Temple's inequality for atoms coupled to cavities on a graph of six sites and eight bonds

The bonds ⟨ij⟩ are 1–2, 2–3, 2–4, 2–5, 2–6, 4–5, 4–6, 5–6. N bosonic excitations hop by −Σ t(bᵢ†bⱼ + bⱼ†bᵢ). On sites 1 and 3 a two-level atom holds at most one, at energy δ, and elsewhere a cavity holds any number, at energy 0. Enclose the lowest eigenvalue E₀ for
  (a) N = 2; t = 3 on 2–4, 2–5, 2–6 and 1 elsewhere; δ = −2
  (b) N = 2; t = 1; δ = −2

Bounds on energies and overlaps are rounded outwards (lower ones down, upper ones up). Percentages come from the rounded numbers as printed.

(a) Use the symmetric wavefunction ψ of the N positions, labelled by the sites' occupations. A hop from a site with n bosons then carries a factor n. No off-diagonal element is positive, so by Perron–Frobenius some ground state is nonnegative and has every symmetry. Up to the site permutations (4 5 6), (1 3) and (4 5), the amplitudes (with their weights) are ψ₁ on 110000 (4), ψ₂ on 101000 (2), ψ₃ on 100100 (12), ψ₄ on 020000 (1), ψ₅ on 010100 (6), ψ₆ on 000200 (3), ψ₇ on 000110 (6). The weight w counts the configurations that share an amplitude, times N!/Π nᵢ!. H is symmetric for the squared norm Σ wψ², and ⟨H⟩ = Σ wψ(Hψ)/Σ wψ². On the amplitudes, H acts as
  (Hψ)₁ = −2ψ₁ − ψ₂ − 9ψ₃ − ψ₄
  (Hψ)₂ = −2ψ₁ − 4ψ₂
  (Hψ)₃ = −3ψ₁ − 4ψ₃ − ψ₅
  (Hψ)₄ = −4ψ₁ − 18ψ₅
  (Hψ)₅ = −2ψ₃ − 3ψ₄ − 2ψ₅ − 3ψ₆ − 6ψ₇
  (Hψ)₆ = −6ψ₅ − 4ψ₇
  (Hψ)₇ = −6ψ₅ − 2ψ₆ − 2ψ₇

Delete row and column 5. What is left maps (5, 2, 3, 3, 1, 1) to (−42, −18, −27, −20, −4, −4), so none of its levels is below the smallest entry-by-entry ratio of the second vector to the first (Barta). By interlacing, the second level of these equations is at least β = −9. Then ⟨(H − E₀)(H − β)⟩ ≥ 0 gives E₀ ≥ ⟨H⟩ − σ²/(β − ⟨H⟩), for a state of variance σ² with ⟨H⟩ < β (Temple), while E₀ ≤ ⟨H⟩.

ψ = (1, 0, 1, 4, 3, 2, 2) has Hψ = (−15, −2, −10, −58, −38, −26, −26), and
  ⟨ψ|ψ⟩ = 4 + 12 + 16 + 54 + 12 + 24 = 122
  ⟨ψ|Hψ⟩ = −60 − 120 − 232 − 684 − 156 − 312 = −1564
  ⟨Hψ|Hψ⟩ = 900 + 8 + 1200 + 3364 + 8664 + 2028 + 4056 = 20220
So ⟨H⟩ = −1564/122 = −782/61 ≤ −12.8196 and σ² = 20220/122 − (1564/122)² ≈ 1.3937. In terms of the three sums, Temple's bound is (β⟨ψ|Hψ⟩ − ⟨Hψ|Hψ⟩)/(β⟨ψ|ψ⟩ − ⟨ψ|Hψ⟩), so E₀ ≥ [−9·(−1564) − 20220]/[−9·122 + 1564] = −3072/233 ≥ −13.1846.

ψ = (3, 1, 2, 13, 9, 6, 6) has Hψ = (−38, −10, −26, −174, −115, −78, −78), and
  ⟨ψ|ψ⟩ = 36 + 2 + 48 + 169 + 486 + 108 + 216 = 1065
  ⟨ψ|Hψ⟩ = −456 − 20 − 624 − 2262 − 6210 − 1404 − 2808 = −13784
  ⟨Hψ|Hψ⟩ = 5776 + 200 + 8112 + 30276 + 79350 + 18252 + 36504 = 178470
So ⟨H⟩ = −13784/1065 ≤ −12.9427 and σ² = 178470/1065 − (13784/1065)² ≈ 0.0634. Then E₀ ≥ [−9·(−13784) − 178470]/[−9·1065 + 13784] ≥ −12.9588. This state's squared overlap with the ground state is at least (β − ⟨H⟩)/(β − E₀) (Eckart), and so by the lower bound at least 0.995.

Hence −12.9588 ≤ E₀ ≤ −12.9427, a gap of 0.18% of the trial energy's depth below the best unsymmetrized configuration (at −4). Numerically (uncertified) E₀ ≈ −12.9472, so the lower bound has 72% of the slack.

(b) Now
  (Hψ)₁ = −2ψ₁ − ψ₂ − 3ψ₃ − ψ₄
  (Hψ)₂ = −2ψ₁ − 4ψ₂
  (Hψ)₃ = −ψ₁ − 4ψ₃ − ψ₅
  (Hψ)₄ = −4ψ₁ − 6ψ₅
  (Hψ)₅ = −2ψ₃ − ψ₄ − 2ψ₅ − ψ₆ − 2ψ₇
  (Hψ)₆ = −2ψ₅ − 4ψ₇
  (Hψ)₇ = −2ψ₅ − 2ψ₆ − 2ψ₇

Delete row and column 5. What is left maps (2, 2, 1, 2, 1, 1) to (−11, −12, −6, −8, −4, −4), so β = −6.

ψ = (2, 1, 2, 4, 3, 2, 2) has Hψ = (−15, −8, −13, −26, −20, −14, −14), and
  ⟨ψ|ψ⟩ = 16 + 2 + 48 + 16 + 54 + 12 + 24 = 172
  ⟨ψ|Hψ⟩ = −120 − 16 − 312 − 104 − 360 − 84 − 168 = −1164
  ⟨Hψ|Hψ⟩ = 900 + 128 + 2028 + 676 + 2400 + 588 + 1176 = 7896
So ⟨H⟩ = −1164/172 = −291/43 ≤ −6.7674 and σ² = 7896/172 − (1164/172)² ≈ 0.1087. Then E₀ ≥ [−6·(−1164) − 7896]/[−6·172 + 1164] = −76/11 ≥ −6.9091.

ψ = (9, 6, 7, 15, 11, 8, 8) has Hψ = (−60, −42, −48, −102, −75, −54, −54), and
  ⟨ψ|ψ⟩ = 324 + 72 + 588 + 225 + 726 + 192 + 384 = 2511
  ⟨ψ|Hψ⟩ = −2160 − 504 − 4032 − 1530 − 4950 − 1296 − 2592 = −17064
  ⟨Hψ|Hψ⟩ = 14400 + 3528 + 27648 + 10404 + 33750 + 8748 + 17496 = 115974
So ⟨H⟩ = −17064/2511 = −632/93 ≤ −6.7956 and σ² = 115974/2511 − (17064/2511)² ≈ 0.0049. Then E₀ ≥ [−6·(−17064) − 115974]/[−6·2511 + 17064] = −755/111 ≥ −6.8019. This state's squared overlap with the ground state is at least 0.992.

Hence −6.8019 ≤ E₀ ≤ −6.7956, a gap of 0.23% of the trial energy's depth below the best unsymmetrized configuration (at −4). Numerically E₀ ≈ −6.79666, so the lower bound has 83% of the slack.